Young-diagram inequalities for an SU(4) strip with three sites, one square and one hexagon per cell

For each n ∈ ℤ, the sites aₙ, bₙ and cₙ have four states (colours), P swaps two sites, and

H = Σₙ [P(aₙ, aₙ₊₁) + P(bₙ, bₙ₊₁) + P(aₙ, bₙ₊₁) + P(bₙ, cₙ₊₁) + P(cₙ, aₙ₊₂)].

Bound the ground-state energy per cell, e, in exact rationals.

Bounds are rounded outwards (lower ones down, upper ones up), but values after ≈ are rounded to the nearest. The gap and percentages come from the printed bounds.

Averaged over n, let x = ⟨P(aₙ, aₙ₊₁) + P(bₙ, bₙ₊₁)⟩/2, y = ⟨P(aₙ, bₙ₊₁)⟩ and z = ⟨P(bₙ, cₙ₊₁) + P(cₙ, aₙ₊₂)⟩/2, so that e = 2x + y + 2z. A block here is two groups of sites, with one coupling inside each and one between them. The sum P(A) of all swaps in a group equals Σ(column − row) over the boxes of its Young diagram, which has at most four rows and is written by row lengths. The swaps across are P(A; B) = P(A ∪ B) − P(A) − P(B), and α⊗β → γ gives the diagrams of A, B and A ∪ B. A block's lowest level, averaged over its images under the lattice's symmetries, is a linear inequality on the means, and a linear program combines these.

Single bonds give x ≥ −1, y ≥ −1 and z ≥ −1, so e ≥ −2 − 1 − 2 = −5. Such blocks of three or four gain nothing in x, y and z alone.

Blocks of five sites:
- P(a₁, b₁, b₃, c₃; b₂) is least for [211]⊗[1] → [2111], at −5 + 2 = −3, so 2x + y + z ≥ −3 (the last optimum had −4).
Then e = (2x + y + z) + z ≥ −3 − 1 = −4. An optimal point is x = −1, y = 0, z = −1. Such blocks of six gain nothing in x, y and z alone.

Bring in the uncoupled p = ⟨P(bₙ, cₙ) + P(cₙ, aₙ₊₁)⟩/2, q = ⟨P(aₙ, bₙ₊₂)⟩ and r = ⟨P(aₙ, cₙ₊₂) + P(cₙ, bₙ₊₃)⟩/2, which must cancel in the end:
- P(a₁, b₁, c₂, b₃, c₃; b₂) is least for [221]⊗[1] → [2211], at −5 + 2 = −3, tied with [311]⊗[1] → [3111], so 2x + y + z + p ≥ −3.
- 2P(a₂, b₂, c₃; a₁, b₃) − P(a₁, b₃) is least for [111]⊗[2] → [2111], at 2(−5 + 3 − 1) − 1 = −7, tied with [21]⊗[11] → [2111] and [21]⊗[2] → [221], so 4x + 4y + 2p − q + 2r ≥ −7.
- 2P(b₂, c₂; b₁) − P(b₂, c₂) is least for [11]⊗[1] → [111], at 2(−3 + 1) − (−1) = −3, tied with [2]⊗[1] → [21], so 2x + 2z − p ≥ −3.
- 2P(a₁, c₃; b₂) − P(a₁, c₃) is least for [11]⊗[1] → [111], at 2(−3 + 1) − (−1) = −3, tied with [2]⊗[1] → [21], so 2y + 2z − r ≥ −3.
- 2P(b₃, c₃; a₁) − P(b₃, c₃) is least for [11]⊗[1] → [111], at 2(−3 + 1) − (−1) = −3, tied with [2]⊗[1] → [21], so −p + 2q + 2r ≥ −3.
Then e = (13/33)(2x + y + z + p) + (2/33)(4x + 4y + 2p − q + 2r) + (16/33)(2x + 2z − p) + (2/11)(2y + 2z − r) + (3/11)z + (1/33)(−p + 2q + 2r) ≥ −13/11 − 14/33 − 16/11 − 6/11 − 3/11 − 1/11 = −131/33 ≈ −3.9697. An optimal point is x = −17/33, y = −31/33, z = −1, p = −1/33, q = −7/11, r = −29/33.

All two-group blocks of up to six among nine consecutive sites (ordered a₁, b₁, c₁, a₂, …), with 16 unknowns, give e ≥ −3.8646 from 16 inequalities, a separate certificate that is not printed. The uncoupled p, q and r were picked with hindsight, by trying subsets of the means in this program's certificate.

From above, take products of antisymmetrized blocks. A swap is −1 inside one, and between blocks its mean is the chance of equal colours. Periods of 1, 2, 3 and 4 cells were searched.
- Single sites, repeated every two cells: give colour 1 to a₁, b₁, colour 2 to c₁, a₂ and colour 3 to b₂, c₂. Then x = 0, y = 0 and z = 0, so e ≤ 0.
- Pairs, repeated every four cells: antisymmetrize a₁a₂ in colours {1, 2}, c₁a₃ in colours {3, 4}, b₂c₃ in colours {3, 4}, c₂a₄ in colours {3, 4}, b₃c₄ in colours {3, 4} and b₄b₅ in colours {1, 2}. Then x = (−2×1 + 4×0 + 2×1/2)/8 = −1/8, y = 0 and z = (4×0 − 4×1)/8 = −1/2, so e ≤ −5/4 = −1.25.
- Up to four sites, repeated every four cells: antisymmetrize a₁c₁a₂a₃ in a singlet, b₂b₃c₃c₄ in a singlet and c₂a₄b₄b₅ in a singlet. Then x = (−4×1 + 4×1/4)/8 = −3/8, y = (3×1/4 − 1)/4 = −1/16 and z = (4×1/4 − 4×1)/8 = −3/8, so e ≤ −25/16 = −1.5625.

Numerically, weighted clusters of 8 sites certify e ≥ −4.157 (0.5 s for the best cluster tried), and a matrix-product state of bond dimension 32 certifies e ≤ −2.088 (35 s). The gap between the rational bounds −3.8646 (from all two-group blocks) and −25/16 is 2.30, about 69% of the best upper bound's depth below the infinite-temperature energy of 1.25.

The matrix-product state has x = −0.381, y = −0.067, z = −0.630, p = 0.132, q = 0.518 and r = 0.303 (uncertified).

With coupling J on the z bonds, e = 2x + y + 2Jz. Leaving out the uncoupled pairs, the inequalities above give:

J | optimal x, y, z | e ≥
0 to 1/2 | −1, −1, 0 | −3
1/2 to 4 | −1, 0, −1 | −2 − 2J